Be³⁺ in a narrow cone: Temple and Lehmann bounds

In atomic units, H = −½∇² − 4/r acts in the 3D continuum region r < 0.5, cos θ > √(3/5), with ψ = 0 at r = 0.5 and ψ = 0 on the cone. Enclose E, the second level with the angular factor 5cos³θ − 3cos θ. Levels are counted within that sector.

Bounds, including intermediate ones, are rounded outwards (lower ones down, upper ones up). Gaps and percentages come from the printed numbers.

If E < ρ ≤ E₃, the third level, then (H − E)(H − ρ) ≥ 0. That gives Temple's E ≥ ⟨H⟩ − variance/(ρ − ⟨H⟩) whenever ⟨H⟩ < ρ. Removing the wall at r = 0.5 lowers every level, to the Coulomb level n = 3 + 3 = 6, so E₃ ≥ −4²/(2·6²) ≥ −0.2223. A share 0.037 of the kinetic energy holds −4/r above its level n = 4, −0.5/0.037. The other 0.963 sees the empty cavity, whose third level exceeds 375.2, so E₃ ≥ 0.963·375.2 − 0.5/0.037 ≥ 347.8. The tangent 4/r ≤ (27/32)/r² + 128/27 turns the empty cavity's Bessel order 7/2 into 13/4. That function's third positive zero exceeds 13.357, so E₃ ≥ 13.357²/0.5 − 128/27 ≥ 352.0. Take ρ = 352.

The angular factor is an eigenfunction of the angular Laplacian with eigenvalue −12. Put r = ½x and write the radial function as r³ f(x). On 0 < x < 1,
  Hf = [−2x f″ − 16f′ − 8f]/x.
The measure is x⁸ dx, and f needs f(1) = 0. The first three basis functions are
  f₁ = 1 − x,  Hf₁ = 8/x + 8
  f₂ = x − x²,  Hf₂ = −16/x + 28 + 8x
  f₃ = x² − x³,  Hf₃ = −36 + 52x + 8x²
i, j | ⟨fᵢ, fⱼ⟩ | ⟨fᵢ, Hfⱼ⟩ | ⟨Hfᵢ, Hfⱼ⟩
1, 1 | 1/495 | 1/5 | 2032/63
1, 2 | 1/660 | 16/99 | 1124/35
2, 2 | 1/858 | 68/495 | 39104/1155
1, 3 | 1/858 | 2/15 | 3172/99
2, 3 | 1/1092 | 23/195 | 3472/99
3, 3 | 1/1365 | 314/3003 | 80032/2145

The 2×2 secular equation 3ε² − 1064ε + 69056 = 0 has roots 85.527 and 269.14 (rounded up), so E ≤ 269.14. Lehmann's vector, which maximizes the Temple bound, is near
  f = 3f₁ − 2f₂ = 3 − 5x + 2x²,
  Hf = 56/x − 32 − 16x,
with ⟨H⟩ = 2639/30 ≈ 87.967 and variance 914.7. Subtracting 914.7/264.0 ≈ 3.465 gives E ≥ 84.50.
The 3×3 secular equation ε³ − 836.333ε² + 175448ε − 9.51302e6 ≈ 0 has roots 85.519, 203.10 and 547.72 (rounded up), so E ≤ 203.10. Lehmann's vector is near
  f = 19f₁ − 45f₂ + 25f₃ = 19 − 64x + 70x² − 25x³,
  Hf = 872/x − 2008 + 940x + 200x²,
with ⟨H⟩ = 58698/287 ≈ 204.52 and variance 815.8. Subtracting 815.8/147.5 ≈ 5.53 gives E ≥ 198.99.

More polynomials close the gap, which is given relative to Δ = E₃ − E ≈ 156:
functions | Ritz upper | Temple with Ritz's vector | Lehmann lower | gap/Δ | seconds
2 | 270 | −546 | 85 | 1.2 | 0.002
3 | 203.1 | 188.8 | 199.0 | 0.026 | 0.002
4 | 203.0 | 193.9 | 200.2 | 0.018 | 0.004
5 | 202.112 | 201.563 | 202.026 | 5.5e-4 | 0.005
7 | 202.0969 | 202.0916 | 202.0956 | 8.3e-6 | 0.008
9 | 202.0967645 | 202.0967463 | 202.0967599 | 2.9e-8 | 0.01

The lower bound that each floor gives, with three functions (the last is min Hψ/ψ for a polynomial with two nodes):
floor | ρ | Lehmann
free atom | −0.2223 | no bound
shared kinetic energy | 347.8 | 198.89
inverse-square tangent | 352 | 199.04
local energy | 358 | 199.25
At ρ = 352, raising the lower bound from 199.0 to 202.0967599 closes 76% of the 3-function gap.

Local-energy bounds on the same level as the outer wall moves:
outer wall's r | lower | upper
0.35 | 421.61 | 421.62
0.45 | 251.35 | 251.36
0.5 | 202.09 | 202.10
0.65 | 116.91 | 116.92